Anisotropic chiral Rabi model with a Kerr term: bounds on ⟨a†a⟩

A doublet (σz = ±1, σ₊ = σ₋† = |↑⟩⟨↓|) couples to untruncated oscillators a and b. In units of a's quantum,
H = a†a + b†b + 0.1σz + 0.2a†²a² + 0.6(aσ₊ + a†σ₋) + 0.4(b†σ₊ + bσ₋).
Enclose ⟨a†a⟩ in the lowest of the states that H connects to |0,0,↓⟩ (no quanta in a, none in b).

Bounds are rounded outwards (lower ones down, upper ones up), and pivots are rounded down. Widths come from the printed numbers.

aσ₊ annihilates |0,0,↓⟩, and b†σ₊ and a†σ₋ alternately generate |0,0,↓⟩, |0,1,↑⟩, |1,1,↓⟩, |1,2,↑⟩, |2,2,↓⟩, …. In this chain d(n) = ⟨n|H|n⟩ and β(n) = ⟨n−1|H|n⟩², counting sites from 0.
|j,j,↓⟩: d(2j) = j + j − 0.1 + 0.2j(j−1) = 0.2j² + 1.8j − 0.1, β(2j) = 0.36j.
|j,j+1,↑⟩: d(2j+1) = j + (j+1) + 0.1 + 0.2j(j−1) = 0.2j² + 1.8j + 1.1, β(2j+1) = 0.16(j+1).
Thus d = −0.1, 1.1, 1.9, 3.1, 4.3, 5.5, 7.1, 8.3, … and β = 0, 0.16, 0.36, 0.32, 0.72, 0.48, 1.08, 0.64, ….

The lowest state is a trial state for H + εa†a, whose lowest level therefore obeys E(ε) ≤ E(0) + ε⟨a†a⟩. So E(0) is needed from above, and E(±ε) from below. The state ψ = (50, −17, 5, −1) has Σψ² = 2815 and Σdψ² = −250 + 317.9 + 47.5 + 3.1 = 118.5, and the links subtract 2(850√0.16 + 85√0.36 + 5√0.32) ≥ 787.65, so ⟨H⟩ ≤ (118.5 − 787.65)/2815 ≤ −0.2377. Its own value of a†a, (25 + 1)/2815 ≈ 0.00924, is no bound.

For ε = 0.05, d(2j) = 0.2j² + 1.85j − 0.1 and d(2j+1) = 0.2j² + 1.85j + 1.1. For any weight q > 0, a link can lower the energy by at most qψ(n)² + (β/q)ψ(n−1)², by a completed square. So H ≥ diag R, with R(n) = d(n) − q(n) − β(n+1)/q(n+1) and q(0) = 0. The weights q(2j) = 1.25j and q(2j+1) = 1.25(j+1) give
R(2j) = 0.2j² + 1.85j − 0.1 − 1.25j − 0.128 = 0.2j² + 0.6j − 0.228,
R(2j+1) = 0.2j² + 1.85j + 1.1 − 1.25(j+1) − 0.288 = 0.2j² + 0.6j − 0.438.
Beyond site 3, R(n) ≥ R(5) = 1.562 ≥ x = −0.2375, so there the pivots of H − x, eliminated inwards by p(n) = d(n) − x − β(n+1)/p(n+1), are at least q(n). From q(4) = 2.5, rounding down:
p(3): 3.3875 − 0.72/2.5 → 3.0995
p(2): 2.1875 − 0.32/3.0995 → 2.0842
p(1): 1.3375 − 0.36/2.0842 → 1.1647
p(0): 0.1375 − 0.16/1.1647 → 0.0001
All are positive, so E(0.05) ≥ −0.2375.

For ε = −0.05, d(2j) = 0.2j² + 1.75j − 0.1 and d(2j+1) = 0.2j² + 1.75j + 1.1. The same q gives R(2j) = 0.2j² + 0.5j − 0.228 and R(2j+1) = 0.2j² + 0.5j − 0.438. Beyond site 3, R(n) ≥ R(5) = 1.362 ≥ x = −0.2385, and from q(4) = 2.5:
p(3): 3.2885 − 0.72/2.5 → 3.0005
p(2): 2.0885 − 0.32/3.0005 → 1.9818
p(1): 1.3385 − 0.36/1.9818 → 1.1568
p(0): 0.1385 − 0.16/1.1568 → 0.0001
So E(−0.05) ≥ −0.2385.

Hence ⟨a†a⟩ ≥ (−0.2375 + 0.2377)/0.05 = 0.004 and ⟨a†a⟩ ≤ (−0.2377 + 0.2385)/0.05 = 0.016. With more digits in the energies, and ⟨a†a⟩ ≈ 0.00943 as the scale:
last site kept | ε | lower | upper | width/⟨a†a⟩
1 | ±0.1 | −0.30 | 0.30 | 64
1 | ±0.01 | −2.95 | 2.95 | 626
1 | ±0.001 | −29.5 | 29.5 | 6257
3 | ±0.1 | 0.0081 | 0.0109 | 0.30
3 | ±0.01 | 0.001 | 0.018 | 1.8
3 | ±0.001 | −0.08 | 0.10 | 19
6 | ±0.1 | 0.0089 | 0.0100 | 0.12
6 | ±0.01 | 0.00937 | 0.00949 | 0.013
6 | ±0.001 | 0.009422 | 0.009435 | 0.0014

The curvature −E″(0) ≈ 0.011 adds about 0.011|ε| to the width at small ε, while errors in the energies are divided by |ε|. From the row with last site 6 and ε = ±0.001, 0.009422 ≤ ⟨a†a⟩ ≤ 0.009435.